The one-dimensional soft-Coulomb model of [Li–H–H–H]²⁺

Four electrons on a continuous line repel by w(r) = 1/√(r² + 1), in atomic units. Fixed nuclei of charges 3, 1, 1 and 1 at x = −6, −2, 2 and 6 attract each with v(x) = −3/√((x + 6)² + 1) − 1/√((x + 2)² + 1) − 1/√((x − 2)² + 1) − 1/√((x − 6)² + 1). E is the lowest singlet. Nuclear repulsion is not included.

Bounds, including those on v, orbital energies and Onsager's cost, are rounded outwards (lower ones down, upper ones up). Gaps and the percentage recovered come from the printed numbers.

Cutting the line at ±15 with Neumann conditions can only lower E, and v ≥ −0.515 outside. With one, two, three or four electrons out there, their repulsion dropped and the rest bounded as below, the energy is at least −6.177 − 0.515 = −6.692, −4.829 − 2 × 0.515 = −5.859, −2.798 − 3 × 0.515 = −4.343 or −4 × 0.515 = −2.060. So a lower bound for |x| < 15 holds on the whole line, up to −6.692.

At the nuclei, v(−6) = −3 − 1/√17 − 1/√65 − 1/√145 = −3.450, v(−2) = −3/√17 − 1 − 1/√17 − 1/√65 = −2.094, v(2) = −3/√65 − 1/√17 − 1 − 1/√17 = −1.857 and v(6) = −3/√145 − 1/√65 − 1/√17 − 1 = −1.616. Inside the cuts, orbitals 1 to 6 have energies of at least −2.798, −1.941, −1.711, −1.558, −1.347, −1.268. Dropping w gives E ≥ −2 × 2.798 − 2 × 1.941 = −9.478.

Onsager: w is positive definite, so the four electrons with countercharges 1.7, 0.7, 0.6 and 0.4 at −6, −2, 2 and 6 have energy ≥ 0, self-terms included. In place of their repulsion, v becomes −1.3/√((x + 6)² + 1) − 0.3/√((x + 2)² + 1) − 0.4/√((x − 2)² + 1) − 0.6/√((x − 6)² + 1), at a cost of ½(4 + 1.7² + 0.7² + 0.6² + 0.4²)w(0) + 1.85w(4) + 1.3w(8) + 0.68w(12) ≤ 4.617. The new levels inside the cuts give E ≥ −2 × 1.088 − 2 × 0.693 − 4.617 = −8.179, recovering 57% of w's effect (about 2.28).

A preliminary trial state gives E ≤ −7.19. Bazley's inequality w ≥ P[P(w + c)⁻¹P]⁻¹P − c holds for any projection P and shift c > 0. If P keeps the orbital products with energy under the cutoff −7.19 + 6c, all others stay at or above −7.19, and a finite matrix gives the bound. Projected singly, the pairs in the orbitals (1,1,2,2), even or odd under exchange, would trade means for harmonic means:
pair | number | ⟨w⟩ | 1/⟨1/(w + 0.02)⟩ − 0.02
(1,1) even | 1 | 0.788 | 0.734
(1,2) odd | 3 | 0.493 − 0.058 ≈ 0.435 | 0.371
(1,2) even | 1 | 0.493 + 0.058 ≈ 0.551 | 0.430
(2,2) even | 1 | 0.541 | 0.411
First order is about −9.478 + 0.788 + 3 × 0.435 + 0.551 + 0.541 ≈ −6.293. The cutoff −7.07 keeps 134 singlets and gives −7.223. The best trial state's main configurations in the first eight orbitals have these uncertified weights.
orbitals | energy | in that matrix's lowest state | in the best trial state
(1,1,2,4) | −2 × 2.798 − 1.941 − 1.558 = −9.095 | 0.3341 | 0.3399
(1,1,3,4) | −2 × 2.798 − 1.711 − 1.558 = −8.865 | 0.2044 | 0.2082
(1,1,2,5) | −2 × 2.798 − 1.941 − 1.347 = −8.884 | 0.1323 | 0.1252
(1,1,3,5) | −2 × 2.798 − 1.711 − 1.347 = −8.654 | 0.1157 | 0.1093
(1,1,2,3) | −2 × 2.798 − 1.941 − 1.711 = −9.248 | 0.0567 | 0.0596
(1,1,3,3) | −2 × 2.798 − 2 × 1.711 = −9.018 | 0.0429 | 0.0453
(1,1,3,6) | −2 × 2.798 − 1.711 − 1.268 = −8.575 | 0.0388 | 0.0353
all others | – | 0.0751 | 0.0772

Rayleigh–Ritz with walls at ±15 gives upper bounds, and gaps are relative to w's effect, 2.28.
c | cutoff | Neumann states | lower | upper | gap | time
0.02 | −7.07 | 134 | −7.223 | −7.194 | 1.3% | 0.36 s
0.15 | −6.29 | 377 | −7.210 | −7.198 | 0.53% | 0.71 s
0.3 | −5.39 | 1013 | −7.2051 | −7.2003 | 0.21% | 2.1 s
So −7.2051 ≤ E ≤ −7.2003. The trial state has ⟨Σw⟩ ≈ 1.70 and largest natural occupations 1.992, 1.401, 0.575, 0.024, with 2.0225, 0.8943, 0.6387 and 0.4445 electrons nearest to x = −6, −2, 2 and 6.

Moving the four nuclei gives:
spacings | nuclear repulsion | that plus E
3, 3, 3 | 5w(3) + 4w(6) + 3w(9) = 2.5700 | [−5.2803, −5.2730]
3.5, 3.5, 3.5 | 5w(3.5) + 4w(7) + 3w(10.5) = 2.2237 | [−5.2661, −5.2584]
4, 4, 4 | 5w(4) + 4w(8) + 3w(12) = 1.95795 | [−5.2472, −5.2423]
4.5, 4.5, 4.5 | 5w(4.5) + 4w(9) + 3w(13.5) = 1.7480 | [−5.2348, −5.2263]
5.5, 5.5, 5.5 | 5w(5.5) + 4w(11) + 3w(16.5) = 1.4381 | [−5.217, −5.204]
The total rises at each step outwards.